An electron in a plane with charges 1 and −2 at a separation of 1: from a local energy fitted at a few configurations to a proof

An electron moves in the xz plane around two fixed point charges on the z axis: A, of charge 1, at z = −0.5, and B, of charge −2, at z = 0.5. Its distances are a from A and b from B. E is the ground-state energy. In atomic units, without the constant Coulomb energy between A and B,
  H = −∇²/2 + V, with V = 2/b − 1/a.
A large variational calculation gives E ≈ −0.11379 (computed), and the continuum starts at 0. The task is to prove a lower bound without a basis set.

The configurations are |a − b| ≤ 1 ≤ a + b. Let c = (a² + b² − 1)/(2ab), the cosine of the angle between the directions to A and B. The lowest state is unique and has no nodes, so it is a function of a and b. With Δ = ∇²,
  |∇a|² = 1, |∇b|² = 1, ∇a·∇b = c, Δa = 1/a, Δb = 1/b.

The local energy of φ = exp(−S) is
  W = Hφ/φ = V + ΔS/2 − |∇S|²/2.
For any state ψ of this form, integration by parts gives ⟨ψ|H − W|ψ⟩ = ∫|∇ψ − ψ∇φ/φ|²/2 ≥ 0, so E ≥ inf W (Barta's inequality). Here S must be finite inside the region. It may have cusps, but no kink across a line, which would add a delta function to W. It is easy to choose the coefficients that maximize the lowest W on a sample of configurations, but that proves nothing, since the optimum tends to push W down wherever it is not sampled. So minimize W numerically to find a counterexample, a simple configuration where W is lower, add it to the sample, and optimize again. The coefficients are rounded one at a time, optimizing the rest again. Rounding can lower W a little. The final bound is a round number just below inf W, and its gap to E comes from the printed numbers. Where W can diverge, the constraint is that its leading coefficient is not negative. Limits are for ε → 0⁺.

Take S = αa + βb + γb²/(2 + b) + δ ln(a + b), for which
  W = (α − 2)/(2a) + (β + 4)/(2b) + 2γ/(2 + b) − 5γb/(2(2 + b)²) + γb²/(2 + b)³ + δ/(2a(a + b)) + δ/(2b(a + b)) − δ/(a + b)² − δc/(a + b)² − (α + δ/(a + b))²/2 − (β + 2γb/(2 + b) − γb²/(2 + b)² + δ/(a + b))²/2 − c(α + δ/(a + b))(β + 2γb/(2 + b) − γb²/(2 + b)² + δ/(a + b)).
The last two terms of S were picked by scanning about 25 simple ones, with constants sized from the variational wave function. That scan already optimized S over all configurations, and proved E ≥ −0.41 with
  S = 1.94a + 0.66b − 1.7b²/(2 + b) + 0.09 ln(a + b).
Here the coefficients are found again from a sample, and the known optimum's gap to E sets how finely to round, and when to stop.

Begin with a sample of typical configurations, drawn at random from the variational wave function and moved to the nearest points of a coarse grid:
  a = 0.55, b = 1.45 (on the side of A): W ≈ −0.439 + 0.909α + 0.345β + 0.326γ + 0.157δ − (0.707α + 0.623β + 0.414γ + 0.665δ)² − (0.335β + 0.222γ + 0.167δ)²
  a = 0.25, b = 0.75 (between A and B, on the side of A): W ≈ −1.33 + 2α + 0.667β + 0.506γ + 2.67δ − (0.707α − 0.707β − 0.333γ)²
  a = 0.625, b = 1.375 (on the side of A): W ≈ −0.145 + 0.8α + 0.364β + 0.34γ + 0.145δ − (0.707α + 0.527β + 0.342γ + 0.617δ)² − (0.471β + 0.306γ + 0.236δ)²
  a = 0.15, b = 1.05 (on the side of A): W ≈ −4.76 + 3.33α + 0.476β + 0.412γ + 2.2δ − (0.707α + 0.281β + 0.16γ + 0.823δ)² − (0.649β + 0.37γ + 0.541δ)²
  a = 0.25, b = 1.25 (on the axis, on the side of A): W ≈ −2.4 + 2α + 0.4β + 0.365γ + 0.711δ − (0.707α + 0.707β + 0.439γ + 0.943δ)²

Round 1. The best coefficients for the sample are about δ = −0.003, γ = 6, β = −3.54 and α = 1.46, and the lowest W in it is then −0.11.
A counterexample is a = ε, b = 1 + ε (at A), where
  εW → α/2 + δ/2 − 1.
With these coefficients that is −0.27, so W → −∞. Add it to the sample.

Round 2. The best coefficients for the sample are about δ = 0.38, γ = 2.4, β = −1.96 and α = 1.62, and the lowest W in it is then −0.17.
A counterexample is a = 1/ε + 1, b = 1/ε (far away, on the axis, on the side of B), where
  W tends to about −(0.707α + 0.707β + 0.707γ)².
With these coefficients that is −2.12. Add it to the sample.

Round 3. The best coefficients for the sample are about δ = −0.045, γ = −2.13, β = 0.85 and α = 2.05, and the lowest W in it is then −0.30.
A counterexample is a = 0.05, b = 0.95 (between A and B, on the side of A), where
  W ≈ −17.9 + 10α + 0.526β + 0.44γ + 10.5δ − (0.707α − 0.707β − 0.382γ)².
With these coefficients that is −1.12. Add it to the sample.

Round 4. The best coefficients for the sample are about δ = 0.15, γ = −1.5, β = 0.33 and α = 1.95, and the lowest W in it is then −0.31.
A counterexample is a = 0.1, b = 0.9 (between A and B, on the side of A), where
  W ≈ −7.78 + 5α + 0.556β + 0.455γ + 5.56δ − (0.707α − 0.707β − 0.371γ)².
With these coefficients that is −0.59. Add it to the sample.

Round 5. The best coefficients for the sample are about δ = 0.32, γ = −0.93, β = −0.14 and α = 1.86, and the lowest W in it is then −0.31.
A counterexample is a = 0.3, b = 1 (on the side of A), where
  W ≈ −1.333 + 1.667α + 0.5β + 0.4259γ + 0.9862δ − (0.7071α + 0.1061β + 0.05893γ + 0.6255δ)² − (0.6991β + 0.3884γ + 0.5378δ)².
With these coefficients that is −0.56. Add it to the sample.

Round 6. The best coefficients for the sample are about δ = 0.098, γ = −1.7, β = 0.65 and α = 1.93, and the lowest W in it is then −0.39.
No configuration is much lower now. With S = 1.93a + 0.65b − 1.7b²/(2 + b) + 0.098 ln(a + b), the inequality W ≥ −0.42, with its denominators cleared, was verified rigorously for all configurations by Bernstein subdivision. That proves E ≥ −0.42, which leaves a gap of 0.31 to the computed E. This bound is worse than the −0.41 that the scan had already proved. Without rounding, the lowest W in the sample could reach −0.38 (computed). So no coefficients can give more than about that, and the rest of the gap needs more terms.